Relaxation rate of a birth–death process with inflow

A count n = 0, 1, 2, … rises by one at rate b(n) = 16 (inflow) and falls by one at rate d(n) = 0.05n(n − 1)(n − 2) + 3 min(n, 6) (three-body loss + service). Bound the generator's gap Δ, with no cut-off on n.

Bounds are rounded outwards (lower ones down, upper ones up), and the constant B in Hardy's inequality is rounded up. Percentages come from the printed bounds.

For any observable f, the differences f(n+1) − f(n) decay under a tridiagonal matrix whose row n is −d(n), a(n) = b(n) + d(n+1), −b(n+1). Constants drop out, so its lowest level is Δ. A positive trial vector with successive ratios v(n) gives Chen's Barta-type bound Δ ≥ inf κ(n), κ = a(n) − d(n)/v(n−1) − b(n+1)v(n).
With v = 1, κ = 0.15n² − 0.15n for n ≥ 6, and runs 3, 3, 3.3, 3.9, 4.8, 6, …. Its least value is at n = 0, so Δ ≥ 3.

From π(n+1)/π(n) = b(n)/d(n+1), the equilibrium π runs 0.0074, 0.039, 0.11, 0.18, 0.22, 0.19, 0.13, 0.073, 0.034, 0.012, 0.0037, …, with median 4. Hardy's inequality gives Δ ≥ 1/(4B), where B is the largest product of a tail's probability and the resistance Σ1/(πb) between it and the median. From the unrounded π, the largest on each side are 0.152 × 0.941 for n ≤ 2 and 0.253 × 0.606 for n ≥ 6. So Δ ≥ 1/(4 × 0.154) ≥ 1.62.

To force κ ≥ x, take p(n) = b(n+1)v(n) from the pivots p(n) = a(n) − x − b(n)d(n)/p(n−1):
n | b | d | a | p at x = 4.6, rounded down | at 4.7, up
0 | 16 | 0 | 19 | 14.4 | 14.3
1 | 16 | 3 | 22 | 14.06 | 13.95
2 | 16 | 6 | 25.3 | 13.87 | 13.72
3 | 16 | 9.3 | 29.2 | 13.87 | 13.66
4 | 16 | 13.2 | 34 | 14.17 | 13.84
5 | 16 | 18 | 40 | 15.07 | 14.5
6 | 16 | 24 | 44.5 | 14.41 | 13.32
7 | 16 | 28.5 | 50.8 | 14.55 | 11.87
8 | 16 | 34.8 | 59.2 | 16.33 | 7.592
9 | 16 | 43.2 | 70 | – | −25.74
As p(8) ≥ b(9), continue with v = 1. Then κ(9 + j) − 4.6 ≥ 0.15j² + 2.55j + 6.2 ≥ 0, so Δ ≥ 4.6. The pivot −25.74 shows that a finite block has a level at or below 4.7, so Δ ≤ 4.7.

The same two tests, with x optimized:
pivots kept | tail v | Δ ≥ | Δ ≤ | width over the best upper bound | seconds
2 | 1 | 2.99 | 13.5 | 226% | 0.04
4 | 1 | 3.57 | 8.12 | 98% | 0.04
6 | 1 | 4.43 | 5.85 | 31% | 0.04
8 | 1 | 4.54 | 4.92 | 8.2% | 0.04
10 | 1 | 4.6348 | 4.671 | 0.78% | 0.04
12 | 1 | 4.64349 | 4.6448 | 0.028% | 0.04
14 | 1 | 4.64376 | 4.64379 | <0.001% | 0.04

So 4.64376 ≤ Δ ≤ 4.64379, a width of under 0.001% of the upper bound. Hardy reaches 35% of that bound, and v = 1 reaches 65%. The test function n has ⟨b⟩/Var n ≈ 16.0/3.35, about 1.03 times that bound (uncertified).